Stretching zero-point energy of bromotrichlorosilane

Consider the 4 bonds of bromotrichlorosilane (SMILES Cl[Si](Cl)(Cl)Br), leaving out all other motion: 1 is Si–Br (2.213 Å, a = 1.45 Å⁻¹); 2, 3 and 4 are Si–Cl (2.052 Å, a = 1.54 Å⁻¹). With Δrᵢ a bond's extension and aᵢ its Morse parameter, let xᵢ = aᵢΔrᵢ ∈ ℝ, pᵢ = −i∂/∂xᵢ and yᵢ = 1 − exp(−xᵢ). Wilson's kinetic matrix and B3LYP/def2-SVP force constants, rounded and without couplings under 0.4%, give symmetric matrices g and f. In cm⁻¹, H = p·gp + y·fy, with

p·gp = 1.72p₁² + 2.57(p₂² + p₃² + p₄²) − 0.91(p₁p₂ + p₁p₃ + p₁p₄) − 0.94(p₂p₃ + p₂p₄ + p₃p₄),
y·fy = 29800y₁² + 32400(y₂² + y₃² + y₄²) + 2800(y₁y₂ + y₁y₃ + y₁y₄) + 2600(y₂y₃ + y₂y₄ + y₃y₄).

Bound its lowest eigenvalue E. All claims are about this model, not about experiment.

Bounds, including any figure marked "at least", are rounded outwards (lower ones down, upper ones up); within lower bounds, ε and d·η/2 are rounded up, and the bonds' energies down, while the full N is shrunk slightly. The percentages below come from the printed numbers.

Uncoupled, each bond would be a Morse oscillator with energy √(gᵢᵢfᵢᵢ) − gᵢᵢ/4, in all 225.968 + 3·287.919 = 1089.725. Since |2gᵢⱼpᵢpⱼ| ≤ ε(gᵢᵢpᵢ² + gⱼⱼpⱼ²) for ε = |gᵢⱼ|/√(gᵢᵢgⱼⱼ), and likewise for f, paying for the cross terms leaves the shares (0.349, 0.417, 0.417, 0.417) of the gᵢᵢ and (0.862, 0.872, 0.872, 0.872) of the fᵢᵢ. So E ≥ 124.02 + 3·173.73 = 645.21, and with one quantum in bond 1 the next level is at least 892.36.

Completing a square with any vector field F(x) gives p·gp ≥ div F − F·g⁻¹F. Take F = N(y − η) for a matrix N with diagonal d, so that div F = Σdᵢ(1 − yᵢ), and put η = f⁻¹d/2. What remains is a quadratic form, and

E ≥ tr N − d·η/2 whenever f − Nᵀg⁻¹N ⪰ 0.

For N = diag(138.9, 199.2, 199.2, 199.2) that matrix has the pivots 15400, 12000, 9030, 27.6, and E ≥ 736.5 − 0.97. The choice N = √(gf) makes the matrix vanish. Its trace is half the sum of the harmonic frequencies 350.2, 543.4, 615.0, 615.0, which before their rounding is at least 1061.768. It has d = (216.92, 281.62, 281.62, 281.62) and η = (0.00309, 0.00390, 0.00390, 0.00390), whose unrounded values give d·η/2 ≤ 1.983. A rounded version that passes the test exactly is N = [216.91, −30.25, −30.25, −30.25; −25.24, 281.6, −25.86, −25.86; −25.24, −25.86, 281.6, −25.86; −25.24, −25.86, −25.86, 281.6], which gives 1059.72.

From above, take the product of exp(−bᵢ(1 − mᵢ)xᵢ + bᵢyᵢ), with b = (131.6, 112.3, 112.3, 112.3) and means ⟨y⟩ = m = (0.00324, 0.00399, 0.00399, 0.00399). Its energy is 544.00 (kinetic) + 543.90 (variances) + 2.09 (m·fm). Ritz's method multiplies it by polynomials in y. Each distance below is to the best opposite bound, 1059.785 or 1059.836, relative to the anharmonic correction 1.983.

method | bound | distance | time
N diagonal | ≥ 735.53 | 16400% | 20 ms
N full (16 entries) | ≥ 1059.785 | 2.6% | 4 ms
degree 0 (1 function) | ≤ 1090.0 | 1520% | 30 ms
degree 2 (15 functions) | ≤ 1062.4 | 132% | 30 ms
degree 4 (70 functions) | ≤ 1060.06 | 14% | 30 ms
degree 6 (210 functions) | ≤ 1059.857 | 3.6% | 50 ms
degree 8 (495 functions) | ≤ 1059.838 | 2.7% | 40 ms
degree 12 (1820 functions) | ≤ 1059.836 | 2.6% | 70 ms

Temple's inequality cannot start, since 892.36 is 167 below the trial energy. So 1059.785 ≤ E ≤ 1059.836 for bromotrichlorosilane, and the uncoupled value is too high by at least 29.

Forcing some entries of N to zero, and maximizing its trace again, shows what the 2 kinds of pair with the largest |NᵢⱼNⱼᵢ| are worth; the loss is the fall in the lower bound. Couplings are relative to the geometric mean of the diagonal, and the correlation of the y's is the Ritz state's.

pairs | bonds | in g | in f | correlation | loss
(1,2) (1,3) (1,4) | Si–Br, Si–Cl | −0.216 | 0.045 | −0.143 | 95
(2,3) (2,4) (3,4) | Si–Cl, Si–Cl | −0.183 | 0.040 | −0.120 | 150

Gaps and ratios use the printed bounds unless stated. Intermediate decimals and uncertified values are each rounded from full precision. The final lower bound is that of the full N, kept to eight decimals. The rounded N that is printed proves less.